Li₃He¹⁰⁺ as a rhombus: a lower bound from the local energy of a combination of Slater functions

An electron moves around these fixed nuclei, with positions (x, y, z) in bohr:
  1: charge 2 at (1.26, 0, 0)
  2: charge 3 at (−0.82, 0, 0)
  3: charge 3 at (0.22, 0.6, 0)
  4: charge 3 at (0.22, −0.6, 0)
E is the ground-state energy. In atomic units, without the constant repulsion between the nuclei, H = −∇²/2 + V, where V is the sum over the nuclei of −(charge)/(distance from the nucleus). Write Δ for ∇².
A variational calculation with many Gaussians gives E ≈ −12.12 (computed). The task is to prove a lower bound without a basis set.

Terms that are alike share a coefficient, and are written as sums:
  Σ is over all the nuclei
  Σ_A is over nucleus 1
  Σ_C is over nuclei 3 and 4
  Σ_K is over the pairs (1, 3) and (1, 4), 1.2 apart
  Σ_L is over the pairs (2, 3) and (2, 4), 1.2 apart
  Σ_M is over the pair (3, 4), 1.2 apart
  Σ_T is over the triple (1, 3, 4)
  Σ_U is over the triple (2, 3, 4)
Inside a sum, a, b and d are the electron's distances from the first, second and third nucleus. So |∇a| = 1 and Δa = 2/a, and c = ∇a·∇b is the cosine of the angle between the directions to the two nuclei. Also r² = x² + y² + z².

For a positive function P, which may have cusps but no kink across a surface, the local energy of φ = P is
  W = Hφ/φ = V − ΔP/(2P).
For any state ψ, integration by parts gives ⟨ψ|H − W|ψ⟩ = ∫|∇ψ − ψ∇φ/φ|²/2 ≥ 0, so E ≥ inf W (Barta's inequality). If P is a linear combination of fixed functions, W ≥ a given bound is one linear constraint on the coefficients for each point, so the best bound comes from linear programs, and needs no integrals. Only a few constraints are active. Adding a multiple of f to P changes W at the rate ((V − W)f − Δf/2)/P. The sum of these rates, weighted by the active constraints' Lagrange multipliers, is the rate at which the best bound starts to change, so it gives the coefficient's sign. The exception is an f that outgrows P far away, as a negative coefficient would then make P negative. Limits are for ε → 0⁺. Where W diverges, the constraint is that its leading coefficient is not negative, and the rates are those of that coefficient. The rates use the printed coefficients. Multipliers and optimized values are only computed. The multipliers add up to 1, apart from those where W diverges, and negligible ones are left out. “Proved” means that P > 0 and W ≥ the bound were verified for all configurations by interval arithmetic on boxes, with 1/r as a coordinate far away, and with each pole bounded through its coefficient. Proved bounds are rounded down, and the gaps and their percentages come from the bounds and E as printed.

Far away, W tends to −k²/2 if P falls off as exp(−kr), so the bound can only approach E if k ≤ √(−2E) ≈ 4.92. Start with equal orbitals on all the nuclei, P = Σ(exp(−4.2a)). At a nucleus, W has a pole with coefficient 4.2/P minus the charge. For one nucleus of each kind:
  nucleus 1: P ≈ 1.013, coefficient 2.146
  nucleus 2: P ≈ 1.013, coefficient 1.146
  nucleus 3: P ≈ 1.019, coefficient 1.122
No pole is negative, and E ≥ −17.3 is proved, which leaves a gap of 5.2 to the computed E. W is lowest at (−0.07, 0, 0), 0.67 from nuclei 3 and 4, which is constraint (1).

Each new term comes from a scan of simple ones, with exponents and constants sized from the variational calculation. Every candidate in turn is added, with all the coefficients roughly optimized, and is set aside if that fails or makes them very large. One of the rest is picked by how close its bound comes to the computed E, with a penalty for a long formula. The other candidates shown are sampled afterwards, favouring those that gain, but leaving out any that beat it or nearly tie. Pairs of the candidates shown are tried too, though some may be skipped. A pair is kept only if it looks clearly better than those tried that include the term picked and have no tiny coefficient. The search also tries dropping a term that it added earlier. These tries are reported only when they are adopted.

Round 1. About 110 candidates are tried for a term βf, including these:
  f = Σ_U((a + b + d) exp(−1.4a − 1.4b − 1.4d)). It outgrows P far away, so β ≥ 0.
  f = x² exp(−6√(0.5 + r²)), Δf = (2 + 36r²x²/(0.5 + r²) + 6r²x²/((0.5 + r²)√(0.5 + r²)) − 42x²/√(0.5 + r²)) exp(−6√(0.5 + r²)).
  f = Σ_M((a + b) exp(−2.1a − 2.1b)), Δf = Σ_M((2/a − 4.2(a + b)/a + 2/b − 4.2(a + b)/b − 8.4(1 + c) + 8.82(1 + c)(a + b)) exp(−2.1a − 2.1b)). It outgrows P far away, so β ≥ 0.
  f = Σ_M(exp(−4.2b)/(0.5 + a) + exp(−4.2a)/(0.5 + b)), Δf = Σ_M((−8.4/(a(0.5 + b)) + 17.64/(0.5 + b) − 2/(b(0.5 + b)²) + 8.4c/(0.5 + b)² + 2/(0.5 + b)³) exp(−4.2a) + (−8.4/(b(0.5 + a)) + 17.64/(0.5 + a) − 2/(a(0.5 + a)²) + 8.4c/(0.5 + a)² + 2/(0.5 + a)³) exp(−4.2b)).
  f = Σ_K((a + b) exp(−2.1a − 2.1b)), Δf = Σ_K((2/a − 4.2(a + b)/a + 2/b − 4.2(a + b)/b − 8.4(1 + c) + 8.82(1 + c)(a + b)) exp(−2.1a − 2.1b)). It outgrows P far away, so β ≥ 0.
  f = Σ_K(exp(−2.1a − 2.1b)/(a + b)), Δf = Σ_K((−4.2/(a(a + b)) − 4.2/(b(a + b)) + 8.82(1 + c)/(a + b) − 2/(a(a + b)²) − 2/(b(a + b)²) + 8.4(1 + c)/(a + b)² + 4(1 + c)/(a + b)³) exp(−2.1a − 2.1b)).
  f = Σ_L(exp(−2.1a − 4.2b)), Δf = Σ_L((−4.2/a − 8.4/b + 4.41(5 + 4c)) exp(−2.1a − 4.2b)).
With all the coefficients optimized again:
  f | rate at (1) | best β | bound
  Σ_U((a + b + d) exp(−1.4a − 1.4b − 1.4d)) | 4.5 | 5.3 | −13.9
  x² exp(−6√(0.5 + r²)) | −0.070 | −2.3 | −17.1
  Σ_M((a + b) exp(−2.1a − 2.1b)) | 3.1 | 4.3 | −14.7
  Σ_M(exp(−4.2b)/(0.5 + a) + exp(−4.2a)/(0.5 + b)) | 1.9 | 1.1 | −16.7
  Σ_K((a + b) exp(−2.1a − 2.1b)) | 1.1 | 5.3 | −16.1
  Σ_K(exp(−2.1a − 2.1b)/(a + b)) | −0.13 | no gain (meaning under about 1% of what is left to gain)
  Σ_L(exp(−2.1a − 4.2b)) | 0.70 | 0.70 | −17.0
Keep Σ_U((a + b + d) exp(−1.4a − 1.4b − 1.4d)), so that P = Σ(exp(−4.2a)) + β Σ_U((a + b + d) exp(−1.4a − 1.4b − 1.4d)).
With β = 5, E ≥ −13.98 is proved, which leaves a gap of 1.9.

Round 2. About 110 candidates are tried for a term γf, including these:
  f = Σ_M(exp(−2.1a − 2.1b)), Δf = Σ_M((−4.2/a − 4.2/b + 8.82(1 + c)) exp(−2.1a − 2.1b)).
  f = Σ_C(a³ exp(−4.2a)), Δf = Σ_C((12a − 33.6a² + 17.64a³) exp(−4.2a)). It outgrows P far away, so γ ≥ 0.
  f = Σ_K(exp(−0.84a − 3.36b)), Δf = Σ_K((−1.68/a − 6.72/b + 0.7056(17 + 8c)) exp(−0.84a − 3.36b)).
  f = Σ_C(exp(−4.2a)/(2 + a)), Δf = Σ_C((−8.4/(a(2 + a)) + 17.64/(2 + a) − 2/(a(2 + a)²) + 8.4/(2 + a)² + 2/(2 + a)³) exp(−4.2a)).
With all the coefficients optimized again:
  f | best γ | bound
  Σ_M(exp(−2.1a − 2.1b)) | 4.9 | −13.58
  Σ_C(a³ exp(−4.2a)) | 0.43 | −13.91
  Σ_K(exp(−0.84a − 3.36b)) | 1.5 | −13.41
  Σ_C(exp(−4.2a)/(2 + a)) | 0.38 | −13.92
Keep Σ_K(exp(−0.84a − 3.36b)), so that P = Σ(exp(−4.2a)) + β Σ_U((a + b + d) exp(−1.4a − 1.4b − 1.4d)) + γ Σ_K(exp(−0.84a − 3.36b)).
With γ = 2 and β = 4, E ≥ −13.44 is proved, which leaves a gap of 1.3.
At the optimum, the active constraint is:
  (1) (0.06, 0.375, 0), 0.28 from nucleus 3: multiplier 1

Round 3. About 110 candidates are tried for a term δf, including these:
  f = Σ_L(exp(−2.1a − 2.1b)/(a + b)), Δf = Σ_L((−4.2/(a(a + b)) − 4.2/(b(a + b)) + 8.82(1 + c)/(a + b) − 2/(a(a + b)²) − 2/(b(a + b)²) + 8.4(1 + c)/(a + b)² + 4(1 + c)/(a + b)³) exp(−2.1a − 2.1b)).
  f = Σ_L(a exp(−4.2b)), Δf = Σ_L((2/a − 8.4a/b + 17.64a − 8.4c) exp(−4.2b)).
  f = Σ_M(ab exp(−3a − 3b)), Δf = Σ_M((2a/b + 2b/a − 6a(2 + c) − 6b(2 + c) + 2c + 18ab(1 + c)) exp(−3a − 3b)).
  f = Σ_L(ab exp(−2.1a − 2.1b)), Δf = Σ_L((2a/b + 2b/a − 4.2a(2 + c) − 4.2b(2 + c) + 2c + 8.82ab(1 + c)) exp(−2.1a − 2.1b)). It outgrows P far away, so δ ≥ 0.
With all the coefficients optimized again:
  f | rate at (1) | best δ | bound
  Σ_L(exp(−2.1a − 2.1b)/(a + b)) | 0.34 | 1.4 | −13.16
  Σ_L(a exp(−4.2b)) | −1.2 | −0.43 | −13.08
  Σ_M(ab exp(−3a − 3b)) | −0.0084 | −4.0 | −13.38
  Σ_L(ab exp(−2.1a − 2.1b)) | −0.16 | no gain
Keep Σ_L(a exp(−4.2b)), so that P = Σ(exp(−4.2a)) + β Σ_U((a + b + d) exp(−1.4a − 1.4b − 1.4d)) + γ Σ_K(exp(−0.84a − 3.36b)) + δ Σ_L(a exp(−4.2b)).
With δ = −0.43, γ = 1.9 and β = 3.6, E ≥ −13.09 is proved, which leaves a gap of 0.97.
At the optimum, the active constraints are:
  (1) (−0.56, 0, 0), 0.26 from nucleus 2: multiplier 0.49
  (2) (0.67, 0, 0), 0.59 from nucleus 1: multiplier 0.29
  (3) (0.32, 0, 0), 0.61 from nuclei 3 and 4: multiplier 0.11
  (4) (0.2, 0.77, 0), 0.17 from nucleus 3: multiplier 0.11

Round 4. So far k = 4.2. Try other values in P = Σ(exp(−ka)) + β Σ_U((a + b + d) exp(−ka/3 − kb/3 − kd/3)) + γ Σ_K(exp(−0.2ka − 0.8kb)) + δ Σ_L(a exp(−kb)), with k/3 rounded up to two digits, optimizing the coefficients for each:
  k = 3.5: −14.08
  k = 3.9: −13.35
  k = 4.2: −13.08
  k = 4.6: −13.41
  k = 4.9: −14.18
So k stays at 4.2.

Round 5. About 110 candidates are tried for a term ηf, including these:
  f = Σ_T(exp(−1.4a − 1.4b − 1.4d)).
  f = Σ_L(b² exp(−4.2a)), Δf = Σ_L((6 − 8.4b²/a + 17.64b² − 16.8bc) exp(−4.2a)). It outgrows P far away, so η ≥ 0.
  f = Σ_K((a + b) exp(−2.1a − 2.1b)).
  f = r² exp(−4.2√(0.5 + r²)), Δf = (6 + 17.64r⁴/(0.5 + r²) + 4.2r⁴/((0.5 + r²)√(0.5 + r²)) − 29.4r²/√(0.5 + r²)) exp(−4.2√(0.5 + r²)). It outgrows P far away, so η ≥ 0.
  f = Σ_K((a − b) exp(−4.2a)), Δf = Σ_K((2/a − 2/b − 16.8 + 8.4b/a + 17.64a − 17.64b + 8.4c) exp(−4.2a)).
  f = Σ_A(a exp(−4.2a)), Δf = Σ_A((2/a − 16.8 + 17.64a) exp(−4.2a)).
  f = Σ_A(exp(−4.2a)/(2 + a)), Δf = Σ_A((−8.4/(a(2 + a)) + 17.64/(2 + a) − 2/(a(2 + a)²) + 8.4/(2 + a)² + 2/(2 + a)³) exp(−4.2a)).
With all the coefficients optimized again:
  f | rates at (1), (2), (3), (4) | weighted sum | best η | bound
  Σ_T(exp(−1.4a − 1.4b − 1.4d)) | −0.057, 0.66, 0.31, −0.18 | 0.18 | 0.69 | −12.98
  Σ_L(b² exp(−4.2a)) | −7.1, −0.023, −0.12, −0.17 | −3.5 | no gain
  Σ_K((a + b) exp(−2.1a − 2.1b)) | −0.17, 1.1, 0.18, −0.47 | 0.20 | 0.22 | −13.03
  r² exp(−4.2√(0.5 + r²)) | −0.030, 0.046, −0.085, −0.069 | −0.018 | no gain
  Σ_K((a − b) exp(−4.2a)) | −0.011, 2.4, 0.21, −0.048 | 0.71 | 0.29 | −12.99
  Σ_A(a exp(−4.2a)) | −0.012, 0.24, −0.072, −0.092 | 0.046 | no gain
  Σ_A(exp(−4.2a)/(2 + a)) | −0.0022, −0.22, −0.072, −0.027 | −0.076 | −1.5 | −12.95
Keep Σ_A(exp(−4.2a)/(2 + a)), so that P = Σ(exp(−4.2a)) + β Σ_U((a + b + d) exp(−1.4a − 1.4b − 1.4d)) + γ Σ_K(exp(−0.84a − 3.36b)) + δ Σ_L(a exp(−4.2b)) + η Σ_A(exp(−4.2a)/(2 + a)).
With η = −1.5, δ = −0.36, γ = 1.2 and β = 3.6, E ≥ −12.96 is proved, which leaves a gap of 0.84.
At the optimum, the active constraints are:
  (1) (−0.55, 0, 0), 0.27 from nucleus 2: multiplier 0.53
  (2) (0.67, 0, 0), 0.59 from nucleus 1: multiplier 0.23
  (3) (0.39, 0, 0), 0.62 from nuclei 3 and 4: multiplier 0.13
  (4) (0.25, 0.81, 0), 0.21 from nucleus 3: multiplier 0.11
  (5) (1.26 + ε, 0, 0), on nucleus 1: the coefficient of 1/ε in W, multiplier 0.02

Round 6. About 100 candidates are tried for a term ζf, including these:
  f = Σ_T(abd exp(−1.4a − 1.4b − 1.4d)). It outgrows P far away, so ζ ≥ 0.
  f = z² exp(−4.2√(0.2 + r²))/(0.2 + r²), Δf = (2/(0.2 + r²) − 29.4z²/((0.2 + r²)√(0.2 + r²)) − 14z²/(0.2 + r²)² + 17.64r²z²/(0.2 + r²)² + 21r²z²/((0.2 + r²)²√(0.2 + r²)) + 8r²z²/(0.2 + r²)³) exp(−4.2√(0.2 + r²)).
  f = z² exp(−4.2√(0.5 + r²))/(0.5 + r²), Δf = (2/(0.5 + r²) − 29.4z²/((0.5 + r²)√(0.5 + r²)) − 14z²/(0.5 + r²)² + 17.64r²z²/(0.5 + r²)² + 21r²z²/((0.5 + r²)²√(0.5 + r²)) + 8r²z²/(0.5 + r²)³) exp(−4.2√(0.5 + r²)).
  f = z² exp(−6√(0.5 + r²)), Δf = (2 + 36r²z²/(0.5 + r²) + 6r²z²/((0.5 + r²)√(0.5 + r²)) − 42z²/√(0.5 + r²)) exp(−6√(0.5 + r²)).
  f = Σ_L(b exp(−4.2a)), Δf = Σ_L((2/b − 8.4b/a + 17.64b − 8.4c) exp(−4.2a)).
  f = Σ_M(b² exp(−4.2a) + a² exp(−4.2b)), Δf = Σ_M((6 − 8.4b²/a + 17.64b² − 16.8bc) exp(−4.2a) + (6 − 8.4a²/b + 17.64a² − 16.8ac) exp(−4.2b)). It outgrows P far away, so ζ ≥ 0.
  f = Σ_M(exp(−2.1a − 4.2b) + exp(−4.2a − 2.1b)), Δf = Σ_M((−4.2/a − 8.4/b + 4.41(5 + 4c)) exp(−2.1a − 4.2b) + (−8.4/a − 4.2/b + 4.41(5 + 4c)) exp(−4.2a − 2.1b)).
With all the coefficients optimized again:
  f | rates at (1), (2), (3), (4), (5) | weighted sum | best ζ | bound
  Σ_T(abd exp(−1.4a − 1.4b − 1.4d)) | −0.049, 0.12, 0.045, −0.14, −0.15 | −0.011 | no gain
  z² exp(−4.2√(0.2 + r²))/(0.2 + r²) | −0.14, −0.15, −0.45, −0.033, 0 | −0.17 | −0.39 | −12.90
  z² exp(−4.2√(0.5 + r²))/(0.5 + r²) | −0.040, −0.049, −0.098, −0.013, 0 | −0.047 | −3.1 | −12.83
  z² exp(−6√(0.5 + r²)) | −0.0064, −0.0081, −0.015, −0.0023, 0 | −0.0075 | −21 | −12.82
  Σ_L(b exp(−4.2a)) | −2.7, −0.039, −0.11, −0.12, −0.0026 | −1.5 | −0.13 | −12.90
  Σ_M(b² exp(−4.2a) + a² exp(−4.2b)) | −0.476, −1.63, −2.44, 11.5, −0.124 | 0.32 | no gain
  Σ_M(exp(−2.1a − 4.2b) + exp(−4.2a − 2.1b)) | −0.071, −0.030, 0.38, −0.24, −0.0069 | −0.022 | no gain
Keep z² exp(−6√(0.5 + r²)), so that P = Σ(exp(−4.2a)) + β Σ_U((a + b + d) exp(−1.4a − 1.4b − 1.4d)) + γ Σ_K(exp(−0.84a − 3.36b)) + δ Σ_L(a exp(−4.2b)) + η Σ_A(exp(−4.2a)/(2 + a)) + ζz² exp(−6√(0.5 + r²)).
With ζ = −20, η = −1.5, δ = −0.35, γ = 1.2 and β = 3.4, E ≥ −12.84 is proved, which leaves a gap of 0.72.
At the optimum, the active constraints are:
  (1) (−0.56, 0, 0), 0.26 from nucleus 2: multiplier 0.49
  (2) (0.74, 0, 0), 0.52 from nucleus 1: multiplier 0.26
  (3) (0.18, 0, 0.43), 0.74 from nuclei 3 and 4: multiplier 0.13
  (4) (0.25, 0.82, 0), 0.22 from nucleus 3: multiplier 0.12
  (5) (1.26 + ε, 0, 0), on nucleus 1: the coefficient of 1/ε in W, multiplier 0.021

Round 7. About 100 candidates are tried for a term κf, including these:
  f = Σ_K(exp(−4.2b)/(2 + a)), Δf = Σ_K((−8.4/(b(2 + a)) + 17.64/(2 + a) − 2/(a(2 + a)²) + 8.4c/(2 + a)² + 2/(2 + a)³) exp(−4.2b)).
  f = Σ_U(abd exp(−1.4a − 1.4b − 1.4d)). It outgrows P far away, so κ ≥ 0.
  f = Σ_L(exp(−4.2a − 2.1b)), Δf = Σ_L((−8.4/a − 4.2/b + 4.41(5 + 4c)) exp(−4.2a − 2.1b)).
  f = Σ_L((a − b)² exp(−2.1a − 2.1b)), Δf = Σ_L((4(a − b)/a − 4.2(a − b)²/a − 4(a − b)/b − 4.2(a − b)²/b + 4(1 − c) + 8.82(1 + c)(a − b)²) exp(−2.1a − 2.1b)).
  f = Σ_M((a + b)² exp(−2.1a − 2.1b)), Δf = Σ_M((4(a + b)/a − 4.2(a + b)²/a + 4(a + b)/b − 4.2(a + b)²/b + 4(1 + c) − 16.8(1 + c)(a + b) + 8.82(1 + c)(a + b)²) exp(−2.1a − 2.1b)). It outgrows P far away, so κ ≥ 0.
  f = Σ_L((b² − a²) exp(−6b)), Δf = Σ_L((12a²/b − 36b − 36a² + 24ac + 36b²) exp(−6b)).
With all the coefficients optimized again:
  f | rates at (1), (2), (3), (4), (5) | weighted sum | best κ | bound
  Σ_K(exp(−4.2b)/(2 + a)) | −0.13, −0.21, −0.24, 0.61, −0.034 | −0.077 | −0.62 | −12.78
  Σ_U(abd exp(−1.4a − 1.4b − 1.4d)) | −0.17, 0.063, 0.13, −0.12, −0.038 | −0.065 | no gain
  Σ_L(exp(−4.2a − 2.1b)) | 0.99, −0.020, −0.069, −0.050, −0.00017 | 0.46 | 0.19 | −12.75
  Σ_L((a − b)² exp(−2.1a − 2.1b)) | 0.47, −0.089, −0.16, 0.25, −0.011 | 0.22 | 1.1 | −12.71
  Σ_M((a + b)² exp(−2.1a − 2.1b)) | −0.39, 0.48, 0.68, −0.32, −0.25 | −0.022 | no gain
  Σ_L((b² − a²) exp(−6b)) | −0.013, 0.91, 0.83, −6.1, 0.029 | −0.39 | −0.060 | −12.81
Keep Σ_L((a − b)² exp(−2.1a − 2.1b)), so that P = Σ(exp(−4.2a)) + β Σ_U((a + b + d) exp(−1.4a − 1.4b − 1.4d)) + γ Σ_K(exp(−0.84a − 3.36b)) + δ Σ_L(a exp(−4.2b)) + η Σ_A(exp(−4.2a)/(2 + a)) + ζz² exp(−6√(0.5 + r²)) + κ Σ_L((a − b)² exp(−2.1a − 2.1b)).
With κ = 1, ζ = −24, η = −1.5, δ = −0.33, γ = 2 and β = 4.8, E ≥ −12.74 is proved, which leaves a gap of 0.62.

In all, P = Σ(exp(−4.2a)) + 4.8 Σ_U((a + b + d) exp(−1.4a − 1.4b − 1.4d)) + 2 Σ_K(exp(−0.84a − 3.36b)) − 0.33 Σ_L(a exp(−4.2b)) − 1.5 Σ_A(exp(−4.2a)/(2 + a)) − 24z² exp(−6√(0.5 + r²)) + Σ_L((a − b)² exp(−2.1a − 2.1b))
gives E ≥ −12.74. The gap is 5.1% of the binding energy, −E.